Inner projections for two particles on a 3-sphere, with van der Waals repulsion

Two spin-½ fermions on the surface of a 3-sphere in ℝ⁴ have H = −½(∇₁² + ∇₂²) + V, with V = 50/r⁶ along the chord r, for unit radius. E is the lowest level of symmetry ³Dᵉ, whose states are functions of r times x₁y₁ − x₂y₂.

Bounds are rounded outwards (lower ones down, upper ones up). Gaps come from the printed numbers.

Write the state as f(r) times the free state with orbital momenta 0 and 2. On f, H = 4 + K + V, and means ⟨…⟩ have the weight r⁴(4 − r²)^(3/2) on [0, 2]. Here Krᵏ = ¼k(k + 8) rᵏ − k(k + 3) rᵏ⁻², so Kr = −4/r + (9/4)r and Kr² = −10 + 5r². Its levels are 0, 5, 12, … ⟨Krᵏ⟩ = 0 and ⟨r⟩ = μ = (4096/945)/π ≈ 1.379680 give ⟨r⁻¹⟩ = (9/16)μ, ⟨r²⟩ = 2, ⟨r³⟩ = (24/11)μ, ⟨r⁴⟩ = 14/3, ⟨r⁵⟩ = (768/143)μ, ⟨r⁶⟩ = 12, ⟨r⁷⟩ = (2048/143)μ, ⟨r⁸⟩ = 33, ⟨r⁹⟩ = (98304/2431)μ and ⟨r¹⁰⟩ = 286/3.

Schwarz's inequality gives V ≥ |g⟩⟨g|/⟨g²/V⟩ for any g. Choosing g = (K − ε)f makes this weaker repulsion solvable: it lifts as many of K's levels above ε as the quadratic form G = ⟨fg⟩ + ⟨g²/V⟩ has negative directions. Try f = 1, with Kf = 0 and 1/V = r⁶/50:
⟨r⁶f²⟩ = ⟨r⁶⟩ = 12.
So G = (6/25)ε² − ε, negative from 0 to 4.167. Hence E − 4 ≥ 4.166.

At ε = 4.702, one level must be lifted:
f = 1 − 2.86r + 1.93r²
g = 11.44/r − 24.002 + 7.01272r + 0.57514r²
⟨fg⟩ ≈ −3.635287
⟨g²/V⟩ ≈ 3.635097.
G ≈ −0.000190 < 0, so E − 4 ≥ 4.702. Bazley's projection on 1, 2, 4, 8 and 16 of K's eigenfunctions gives 4.166, 4.535, 4.7136, 4.719402 and 4.71947395.

Building f from the first n of 1, r, r², …, with Rayleigh–Ritz in r, r², r³, …, encloses E − 4. Gaps are relative to V's shift of this level, about 4.72.
n | lower | upper | gap | time
2 | 4.26 | 6.43 | 46% | 10 ms
3 | 4.702 | 4.784 | 1.7% | 10 ms
4 | 4.703 | 4.764 | 1.3% | 20 ms
6 | 4.7183 | 4.7238 | 0.12% | 30 ms
8 | 4.71939 | 4.71997 | 0.012% | 40 ms
12 | 4.7194717 | 4.7194789 | 0.00015% | 70 ms
16 | 4.71947406 | 4.71947436 | 6.4×10⁻⁶% | 0.11 s
24 | 4.71947414500 | 4.71947414542 | 8.9×10⁻⁹% | 0.26 s
So 8.71947414500 ≤ E ≤ 8.71947414542.